Sum-rule bounds on the Van Vleck susceptibility of HBeCl

HBeCl is linear, in the order H–Be–Cl along z. It has Be–H = 1.32 Å and Be–Cl = 1.82 Å. Ĥ is the Coulomb Hamiltonian of 8 electrons (14 more are frozen) in 8 orbitals: 6σ² 7σ² 2π⁴ of Hartree–Fock (RHF) in aug-cc-pVDZ, and the 4 virtual combinations spanning their coupled response to a magnetic field along x. Its rounded integrals define a finite-basis problem, not the continuum one. Energies are in Eh, with totals counted from E(RHF) = −474.794 Eh. The Fock levels are 6σ −0.549 (85% on Cl), 7σ −0.484 (51% on H), 2π −0.474 (94% on Cl), v₁ 0.161 (94% on Be), v₂ 0.453, v₃ 0.481 and v₄ 0.529. Percentages are uncertified weights of orbitals on atoms and, below, of vectors in excitations i → a of the RHF determinant (only the largest are listed).

ψ is the lowest of 480 ¹A₁ states (in C₂v). An excited state n, at ω above it, has strength s = |⟨n|L_x|ψ⟩|², with the electrons' angular momentum taken about the centre of nuclear charge. Bound ξ_xx = ½Σs/ω in atomic units, from the sums m_k = Σsωᵏ, which are expectation values in ψ, and a sharp floor under ω. Bounds are rounded outwards. Widths are taken from the printed bounds; other table entries, intermediate steps and diagnostics use unrounded values.

L_x takes ψ into 444 excited ¹B₂ states, as 53% 7σ → v₁, 31% 7σ → v₂ and 6.3% 2π → v₃. The lowest (96% 7σ → v₁) has ω ≥ Δ = 0.377. Both ψ and Δ come from an untimed diagonalization, and are then verified. The sums are m₀ = 11.0984, m₁ = 5.83263, m₂ = 3.38890 and m₃ = 2.15611. Putting every ω at Δ gives Unsöld's ξ_xx ≤ ½m₀/Δ = 5.5492/0.377 ≈ 14.8. The mean is a₁ = m₁/m₀ = 0.52554, so by convexity ξ_xx ≥ 5.5492/0.52554 ≈ 10.5. With the variance b₁² = m₂/m₀ − a₁² ≈ 0.02916, the worst case is a 2×2 matrix with elements a₁, b₁ and a* that has one level at Δ. That needs a* = 0.377 + 0.02916/(0.52554 − 0.377) ≈ 0.5733, so ξ_xx ≤ 5.5492/(0.52554 − 0.02916/0.5733) ≈ 11.7. From m₃ the true element is a₂ ≈ 0.6335, and 5.5492/(0.52554 − 0.02916/0.6335) ≈ 11.572 is a lower bound again. In general the sums through m_2k fix k Lanczos steps, and ξ_xx = ½m₀/(a₁ − b₁²/(a₂ − b₂²/…)). As the derivatives of 1/ω alternate in sign, this is too low when cut off after a_k (Gauss), and too high when closed by the a* that puts a pole at Δ (Radau):
k | a_k | b_k | a* | ξ_xx ≥ | ≤ | width/middle
1 | 0.5255 | 0.1708 | 0.5733 | 10.5 | 11.7 | 11%
2 | 0.6335 | 0.2141 | 1.139 | 11.572 | 11.649 | 0.66%
3 | 1.497 | 0.5631 | 1.261 | 11.629 | 11.642 | 0.11%
4 | 1.673 | 0.5689 | 1.163 | 11.6382 | 11.6404 | 0.019%

The 4 steps take 2 ms. At k = 2, Gauss puts the rounded strengths 7.22 at 0.400 and 3.88 at 0.759, and Radau 6.11 at 0.377, 4.90 at 0.698 and 0.09 at 1.222. The uncertified spectrum's main lines are 6.05 at 0.378 (96% 7σ → v₁), 1.04 at 0.658 (66% 7σ 2π → v₁²) and 2.85 at 0.682 (74% 7σ → v₂). Radau's pole at Δ gives 70% of its bound, and the real level 69% of ξ_xx. The upper side has 12% of the unrounded slack.

For comparison, coupled Hartree–Fock with all electrons and all of aug-cc-pVDZ gives ξ_xx = 12.9 (uncertified).